Blume–Emery–Griffiths model on the honeycomb lattice, with J₁, J₂, J₃, K₁, h and D

The infinite honeycomb lattice consists of the integer points (x, y) with x − y not divisible by 3, with metric R² = x² + xy + y². Each site has a spin S = 0 or ±1, and H = Σ J SᵢSⱼ + Σ K Sᵢ²Sⱼ² + Σ D Sᵢ² − Σ h Sᵢ, counting each pair once, with couplings labelled by symmetry class.

class | R² | example | pairs per site
1 | 1 | (1,0) to (0,1) | 3/2
2 | 3 | (2,0) to (0,1) | 3
3 | 4 | (−1,0) to (1,0) | 3/2

Bound the ground-state energy per site, E₀, for (J₁, J₂, J₃, K₁, h, D) = (3, 1, −1, −1, 13, 2), (4, 2, 3, 2, 18, 9), (6, 2, −2, 3, 1, 1), (8, 5, 2, 7, 24, 17), (3, 1, 2, 1, 10, 1), (8, 4, 2, −5, 30, 11) and (10, 2, −4, 10, 27, 15).

With spatial averages M = ⟨S⟩, Q = ⟨S²⟩, C = ⟨SᵢSⱼ⟩ and X = ⟨Sᵢ²Sⱼ²⟩, the energy per site is E = (3/2)J₁C₁ + 3J₂C₂ + (3/2)J₃C₃ + (3/2)K₁X₁ − hM + DQ. An inequality that holds in every state of a small cluster can be averaged over all the cluster's symmetry images. That makes it a linear constraint on these moments in any configuration, periodic or not. Below, a, b, c, … are the values on a cluster's sites, in order, and brackets give the classes of their pairs. Each step adds a constraint that the last optimum violates, and minimizes E again. The steps were picked from a wider search, with the final certificate known.

For (3, 1, −1, −1, 13, 2), E = −13M + 2Q + (9/2)C₁ + 3C₂ − (3/2)C₃ − (3/2)X₁. Term by term, E ≥ −47/2 at the moments (M, Q, C₁, C₂, C₃, X₁) = (1, 0, −1, −1, 1, 1).
On the site a (1,0), the integer N = a has ⟨N⟩ = M and ⟨N²⟩ = Q, so N(N−1) ≥ 0 gives L₁ = −M + Q ≥ 0. It was −1 at the last optimum; now linear programming gives E ≥ −43/2 at (1, 1, −1, −1, 1, 1).
On (1,0), (0,1) [in class 1], (a+b−1)(a+b−2) ≥ 0 gives L₂ = 1 − 3M + Q + C₁ ≥ 0. It was −2; now E ≥ −77/6 at (1/3, 1, −1, −1, 1, 1).
On (2,0), (0,1) [in class 2], (a+b)(a+b−1) ≥ 0 gives L₃ = −M + Q + C₂ ≥ 0. It was −1/3; now E ≥ −71/6 at (1/3, 1, −1, −2/3, 1, 1).
On the sites of L₂, (a+b)(a+b−1) ≥ 0 gives L₄ = −M + Q + C₁ ≥ 0. It was −1/3; now E ≥ −45/4 at (1/2, 1, −1/2, −1/2, 1, 1).
On the sites of L₃, −a − b + ab ≥ −1 in all 3² states, so L₅ = 1 − 2M + C₂ ≥ 0. It was −1/2; now E ≥ −39/4 at (1/2, 1, −1/2, 0, 1, 1).
On the sites of L₂, −a − b + a² + b² + ab − a²b² ≥ 0 in all 3² states, so L₆ = −2M + 2Q + C₁ − X₁ ≥ 0. It was −1/2; now E ≥ −9 at (1/2, 1, −1/2, 0, 1, 1/2).
On the sites of L₂, −a² − b² + a²b² ≥ −1 in all 3² states, so L₇ = 1 − 2Q + X₁ ≥ 0. It was −1/2; now E ≥ −17/2 at (0, 1, −1, −1, 1, 1).
On the equilateral triangle a (2,0), b (0,1), c (1,2) [all pairs in class 2], (a+b+c)(a+b+c−1) ≥ 0 gives L₈ = −M + Q + 2C₂ ≥ 0. It was −1; now E ≥ −47/6 at (1/3, 1, −1/3, −1/3, 1, 1).
On the centred triangle a (1,−1), b (1,0), c (2,0), d (0,1) [ab, bc, bd in class 1; ac, ad, cd in 2], N = a+b+c+d has ⟨N⟩ = 4M and ⟨N²⟩ = 4Q + 6C₁ + 6C₂, so (N−1)(N−2) ≥ 0 gives L₉ = 1 − 6M + 2Q + 3C₁ + 3C₂ ≥ 0. It was −1; now E ≥ −15/2 at (1/2, 1, 0, 0, 1, 1).
The certificate is E + 15/2 = 2L₅ + (7/2)L₆ + 2L₇ + (1/3)L₉ + (5/3)(1 − Q) + (3/2)(1 − C₃), in which no term is negative. From above, a search of periodic cells suggests S = −1 at (0,1), (2,1); otherwise S = +1, with periods (2,2), (−2,4) (8-site 2×2 cell). Per cell SᵢSⱼ sums to 0 over 12, 0 over 24 and 12 over 12 pairs, which matches the optimum, so E₀ = −15/2.
Relative to the ordering energy (a uniformly random configuration’s energy minus this one’s), 2/3 + 15/2 = 49/6, the gap went 196%, 171%, 65%, 53%, 46%, 28%, 18%, 12%, 4.1%, 0, and dropping one constraint reopens it to 24% (L₅), 14% (L₆), 8.2% (L₇) or 4.1% (L₉). For general couplings the multipliers are (h − 3J₁)/2 on L₅, (h − 6J₂)/2 on L₆, (3K₁ + h − 6J₂)/2 on L₇, (3J₁ + 6J₂ − h)/6 on L₉, (3J₁ + 6J₂ − 9K₁ − h − 3D)/3 on (1 − Q) and −3J₃/2 on (1 − C₃). Varying h alone, the proof holds for 9 ≤ h ≤ 15. Above 15 the structure is beaten by S = +1 everywhere, with moments (1, 1, 1, 1, 1, 1).

For (4, 2, 3, 2, 18, 9), E = −18M + 9Q + 6C₁ + 6C₂ + (9/2)C₃ + 3X₁. With L₁ to L₉, E ≥ −7 at (1/2, 1/2, 0, 1/3, −1, 0).
On (−1,0), (1,0) [in class 3], (a+b−1)(a+b−2) ≥ 0 gives L₁₀ = 1 − 3M + Q + C₃ ≥ 0. It was −1; now E ≥ −11/2 at (1/9, 1/3, −2/9, −1/9, −1, 0).
On the sites of L₁₀, (a+b)(a+b−1) ≥ 0 gives L₁₁ = −M + Q + C₃ ≥ 0. It was −7/9; now E ≥ −5/2 at (1/2, 1/2, 0, 1/3, 0, 0).
On a (1,0), b (2,0), c (0,1), d (0,2) [ab, ac, cd in 1; ad, bc in 2; bd in 3], N = a+b+c+d has ⟨N⟩ = 4M and ⟨N²⟩ = 4Q + 6C₁ + 4C₂ + 2C₃, so (N−1)(N−2) ≥ 0 gives L₁₂ = 1 − 6M + 2Q + 3C₁ + 2C₂ + C₃ ≥ 0. It was −1/3, but (1/2, 1/2, 1/3, 0, 0, 0) still reaches −5/2.
On the sites of L₂, −ab + a²b² ≥ 0 in all 3² states, so L₁₃ = −C₁ + X₁ ≥ 0. It was −1/3; now E ≥ −9/4 at (1/4, 1/4, 0, 0, 0, 0).
On a (1,0), b (2,0), c (0,1), d (2,1), e (0,2) [ab, ac, bd, ce in 1; ad, ae, bc, de in 2; be, cd in 3], N = a+b+c+d+e has ⟨N⟩ = 5M and ⟨N²⟩ = 5Q + 8C₁ + 8C₂ + 4C₃, so (N−1)(N−2) ≥ 0 gives L₁₄ = 2 − 15M + 5Q + 8C₁ + 8C₂ + 4C₃ ≥ 0. It was −1/2; now E ≥ −2 at (1/3, 1/3, 0, 1/6, 0, 0).
The certificate is E + 2 = 3L₁ + (3/2)L₁₁ + L₁₂ + L₁₃ + (1/2)L₁₄ + 2X₁. Take S = +1 at (2,0), (0,1); otherwise S = 0, with periods (3,0), (0,3) (6-site √3×√3 cell). Per cell SᵢSⱼ sums to 0 over 9, 3 over 18 and 0 over 9 pairs, which matches the optimum, so E₀ = −2.
Relative to the ordering energy, 22/3 + 2 = 28/3, the gap went 54%, 38%, 5.4%, 5.4%, 2.7%, 0, and dropping one constraint reopens it to 11% (L₁₁), 2.7% (L₁₂), 2.7% (L₁₃) or 2.7% (L₁₄). Dropping just L₁ costs nothing. The simpler choice of S = +1 where x − y ≡ 2 mod 3; otherwise S = 0 (2-site cell) has moments (1/2, 1/2, 0, 1/2, 0, 0), so the certificate's nonzero term is L₁₄ = 1, and it lies (1/2)·1 = 1/2 above the lower bound.

For (6, 2, −2, 3, 1, 1), E = −M + Q + 9C₁ + 6C₂ − 3C₃ + (9/2)X₁. With L₁ to L₁₄, E ≥ −15 at (−1, 1/2, −1, −3/4, 1, 0).
On the sites of L₂, ab + a²b² ≥ 0 in all 3² states, so L₁₅ = C₁ + X₁ ≥ 0. It was −1; now E ≥ −23/2 at (−1, 1, −1, −1, 1, 1).
On the sites of L₉, N = a+b+c+d has ⟨N⟩ = 4M and ⟨N²⟩ = 4Q + 6C₁ + 6C₂, so N(N−1) ≥ 0 gives L₁₆ = −2M + 2Q + 3C₁ + 3C₂ ≥ 0. It was −2; now E ≥ −15/2 at (−1, 7/11, −3/11, −9/11, 1, 3/11).
On the sites of L₉, N = a+b+c+d has ⟨N⟩ = 4M and ⟨N²⟩ = 4Q + 6C₁ + 6C₂, so N(N+1) ≥ 0 gives L₁₇ = 2M + 2Q + 3C₁ + 3C₂ ≥ 0. It was −4; now E ≥ −9/2 at (0, 6/11, −1/11, −3/11, 1, 1/11).
On a (1,0), b (2,0), c (−1,1), d (0,1), e (0,2), add these lines, whose means follow the arrows:
  −(a² + d²) → −2Q
  ad + cd + de → 3C₁
  ac + ae + ce → 3C₂
  −be → −C₃
  a²b² + a²d² + d²e² → 3X₁
Over 3⁵ states the least sum is −2, so L₁₈ = 2 − 2Q + 3C₁ + 3C₂ − C₃ + 3X₁ ≥ 0. It was −10/11, but (0, 1, −1, 1/3, 1, 1) still reaches −9/2.
On the rectangle a (0,−1), b (−1,0), c (1,0), d (0,1) [ab, cd in 1; ac, bd in 2; ad, bc in 3], N = a+b−c−d has ⟨N⟩ = 0 and ⟨N²⟩ = 4Q + 4C₁ − 4C₂ − 4C₃, so N(N−1) ≥ 0 gives L₁₉ = Q + C₁ − C₂ − C₃ ≥ 0. It was −4/3; now E ≥ −81/29 at (0, 12/29, −2/29, −6/29, 16/29, 2/29).
On the sites of L₁₀, (a−b)(a−b−1) ≥ 0 gives L₂₀ = Q − C₃ ≥ 0. It was −4/29; now E ≥ −11/4 at (0, 1/2, −1/6, −1/6, 1/2, 1/6).
The certificate is E + 11/4 = (3/8)L₁₅ + (25/32)L₁₆ + (9/32)L₁₇ + (11/8)L₁₈ + (21/16)L₁₉ + (5/16)L₂₀. Take S = −1 at (0,1), (2,1); S = +1 at (3,1), (1,3); otherwise S = 0, with periods (2,2), (−2,4) (8-site 2×2 cell). Per cell SᵢSⱼ sums to −2 over 12, −4 over 24 and 6 over 12 pairs, which matches the optimum, so E₀ = −11/4.
Relative to the ordering energy, 8/3 + 11/4 = 65/12, the gap went 226%, 162%, 88%, 32%, 32%, 0.80%, 0, and dropping one constraint reopens it to 0.92% (L₁₅), 7.0% (L₁₆), 21% (L₁₇), 10% (L₁₈), 32% (L₁₉) or 0.80% (L₂₀). As C₃ = 1/2 + (3/4)L₁₅ + (1/16)L₁₆ + (1/16)L₁₇ − (1/4)L₁₈ − (3/8)L₁₉ − (3/8)L₂₀, any configuration within ε of E₀ has 1/2 − (6/5)ε ≤ C₃ ≤ 1/2 + 2ε.

For (8, 5, 2, 7, 24, 17), E = −24M + 17Q + 12C₁ + 15C₂ + 3C₃ + (21/2)X₁. With L₁ to L₂₀, E ≥ −7/5 at (1/5, 1/5, 0, 0, 0, 0).
On the regular hexagon a (1,0), b (2,0), c (0,1), d (2,1), e (0,2), f (1,2) [ab, ac, bd, ce, df, ef in 1; ad, ae, bc, bf, cf, de in 2; af, be, cd in 3], N = a+b+c+d+e+f has ⟨N⟩ = 6M and ⟨N²⟩ = 6Q + 12C₁ + 12C₂ + 6C₃, so (N−1)(N−2) ≥ 0 gives L₂₁ = 1 − 9M + 3Q + 6C₁ + 6C₂ + 3C₃ ≥ 0. It was −1/5; now E ≥ −5/4 at (1/4, 1/4, 0, 0, 1/6, 0).
The certificate is E + 5/4 = (75/8)L₁ + (33/8)L₈ + (1/4)L₉ + (21/4)L₁₅ + L₂₁ + (21/4)X₁. Take S = +1 where 4x − y ≡ 1, 11 mod 12; otherwise S = 0 (8-site cell). Per cell SᵢSⱼ sums to 0 over 12, 0 over 24 and 2 over 12 pairs, which matches the optimum, so E₀ = −5/4.
Relative to the ordering energy, 16 + 5/4 = 69/4, the gap went 0.87%, 0, and dropping one constraint reopens it to 0.48% (L₉) or 0.87% (L₂₁). Dropping just L₁, L₈ or L₁₅ costs nothing. For general couplings the multipliers are (3J₃ + 9D − 12J₂ − h)/8 on L₁, (12J₂ − 3J₃ − 3h + 3D)/8 on L₈, (h − 3J₃ − D)/4 on L₉, (6J₁ − 3J₃ − 3h + 3D)/4 on L₁₅, J₃/2 on L₂₁ and (3J₃ + 6K₁ + 3h − 6J₁ − 3D)/4 on X₁. Varying h alone, the proof holds for 23 ≤ h ≤ 31. Below 23 the structure is beaten by S = +1 at (0,1); otherwise S = 0, with periods (3,0), (0,3) (6-site √3×√3 cell), with moments (1/6, 1/6, 0, 0, 0, 0).

For (3, 1, 2, 1, 10, 1), E = −10M + Q + (9/2)C₁ + 3C₂ + 3C₃ + (3/2)X₁. With L₁ to L₂₁, E ≥ −19/6 at (1/2, 5/6, 0, 1/3, −1/3, 2/3).
The certificate is E + 19/6 = (1/2)L₆ + 2L₇ + (3/2)L₁₁ + L₁₂ + (1/6)L₂₁. Take S = −1 at (0,1); S = 0 at (2,0), (1,2); otherwise S = +1, with periods (3,0), (0,3) (6-site √3×√3 cell). Per cell SᵢSⱼ sums to −3 over 9, 9 over 18 and −3 over 9 pairs, and the moments are (1/3, 2/3, −1/3, 1/2, −1/3, 1/3), so E₀ = −19/6.
Relative to the ordering energy, 4/3 + 19/6 = 9/2, dropping one constraint reopens the gap to 3.7% (L₆), 31% (L₇), 13% (L₁₁), 4.6% (L₁₂) or 1.9% (L₂₁). The simpler choice of S = +1 where x − y ≡ 2 mod 3; otherwise S = 0 (2-site cell) has moments (1/2, 1/2, 0, 1/2, 0, 0), so the certificate's nonzero term is L₂₁ = 1, and it lies (1/6)·1 = 1/6 above the lower bound.

For (8, 4, 2, −5, 30, 11), E = −30M + 11Q + 12C₁ + 12C₂ + 3C₃ − (15/2)X₁. With L₁ to L₂₁, E ≥ −11 at (1/2, 1, 0, 0, 1/6, 1).
On the regular hexagon a (1,0), b (2,0), c (0,1), d (2,1), e (0,2), f (1,2), add:
  −6(a + b + c + d + e + f) → −36M
  2(a² + b² + c² + d² + e² + f²) → 12Q
  2(ab + ac + bd + ce + df + ef) → 12C₁
  2(ad + ae + bc + bf + cf + de) → 12C₂
  2(af + be + cd) → 6C₃
  −(a²b² + a²c² + b²d² + c²e² + d²f² + e²f²) → −6X₁
Over 3⁶ states the least sum is −8, so L₂₂ = 4 − 18M + 6Q + 6C₁ + 6C₂ + 3C₃ − 3X₁ ≥ 0. It was −3/2; now E ≥ −97/10 at (4/15, 4/5, −1/15, −4/15, 1/3, 1).
On the sites of L₂, a² + b² − 2a²b² ≥ 0 in all 3² states, so L₂₃ = Q − X₁ ≥ 0. It was −1/5; now E ≥ −19/2 at (1/2, 1, 0, 0, 2/3, 1).
The certificate is E + 19/2 = 2L₉ + L₂₂ + L₂₃ + (7/2)(1 − X₁). Take S = −1 where 4x − y ≡ 1, 11 mod 12; otherwise S = +1 (8-site cell). Per cell SᵢSⱼ sums to 0 over 12, 0 over 24 and 8 over 12 pairs, which matches the optimum, so E₀ = −19/2.
Relative to the ordering energy, 4 + 19/2 = 27/2, the gap went 11%, 1.5%, 0, and dropping one constraint reopens it to 8.9% (L₉), 11% (L₂₂) or 1.5% (L₂₃). For general couplings the multipliers are (h − 3J₁ − 3J₃)/2 on L₅, (h − 6J₂ − 3J₃)/2 on L₆, (3J₁ + 6J₂ − 3J₃ − h)/6 on L₉, J₃/2 on L₂₂, (12J₂ + 3J₃ + 3D − 3J₁ − 2h)/3 on L₂₃ and (6J₁ − 6J₂ − 6J₃ − 9K₁ + h − 6D)/6 on (1 − X₁). Varying J₂ alone, the proof holds for 15/4 ≤ J₂ ≤ 4.

For (10, 2, −4, 10, 27, 15), E = −27M + 15Q + 15C₁ + 6C₂ − 6C₃ + 15X₁. With L₁ to L₂₃, E ≥ −39/8 at (11/24, 1/2, 0, 1/4, 1/4, 0).
On (0,1), (3,1), (0,4) [all pairs in a further class 5, with R² = 9], (a+b+c−1)(a+b+c−2) ≥ 0 gives 2 − 9M + 3Q + 6C₅ ≥ 0. On a (1,−1), b (−1,0), c (1,0), d (2,0), e (0,1) [ac, cd, ce in 1; ab, ad, ae, be, de in 2; bc in 3; bd in 5], N = a−b+2c+d+e has ⟨N⟩ = 4M and ⟨N²⟩ = 8Q + 12C₁ + 2C₂ − 4C₃ − 2C₅, so (N−1)(N−2) ≥ 0 gives 1 − 6M + 4Q + 6C₁ + C₂ − 2C₃ − C₅ ≥ 0. Adding these two with weights 1 and 6 cancels C₅ and leaves L₂₄ = 8 − 45M + 27Q + 36C₁ + 6C₂ − 12C₃ ≥ 0. It was −5/8; now E ≥ −14/3 at (7/18, 1/2, 0, 1/9, 7/18, 0).
The certificate is E + 14/3 = 2L₉ + 5L₁₃ + 2L₁₉ + (1/3)L₂₄ + 10X₁. Take S = +1 at (0,−1), (5,0), (0,1), (2,1), (1,3), (1,5); otherwise S = 0, with periods (3,3), (−3,6) (18-site 3×3 cell). Per cell SᵢSⱼ sums to 0 over 27, 6 over 54 and 6 over 27 pairs, and the moments are (1/3, 1/3, 0, 1/9, 2/9, 0), so E₀ = −14/3.
Relative to the ordering energy, 50/3 + 14/3 = 64/3, the gap went 0.98%, 0, and dropping one constraint reopens it to 2.0% (L₉), 3.9% (L₁₃), 0.28% (L₁₉) or 0.98% (L₂₄). The simpler choice of S = +1 where 2x − 5y ≡ 1, 2, 5, 13, 16, 17 mod 24; otherwise S = 0 (16-site cell) has moments (3/8, 3/8, 0, 1/6, 1/6, 0), so the certificate's nonzero terms are L₁₉ = 1/24 and L₂₄ = 1/4, and it lies 2·(1/24) + (1/3)·(1/4) = 1/6 above the lower bound.

The searches whose results were kept took 0.8 s.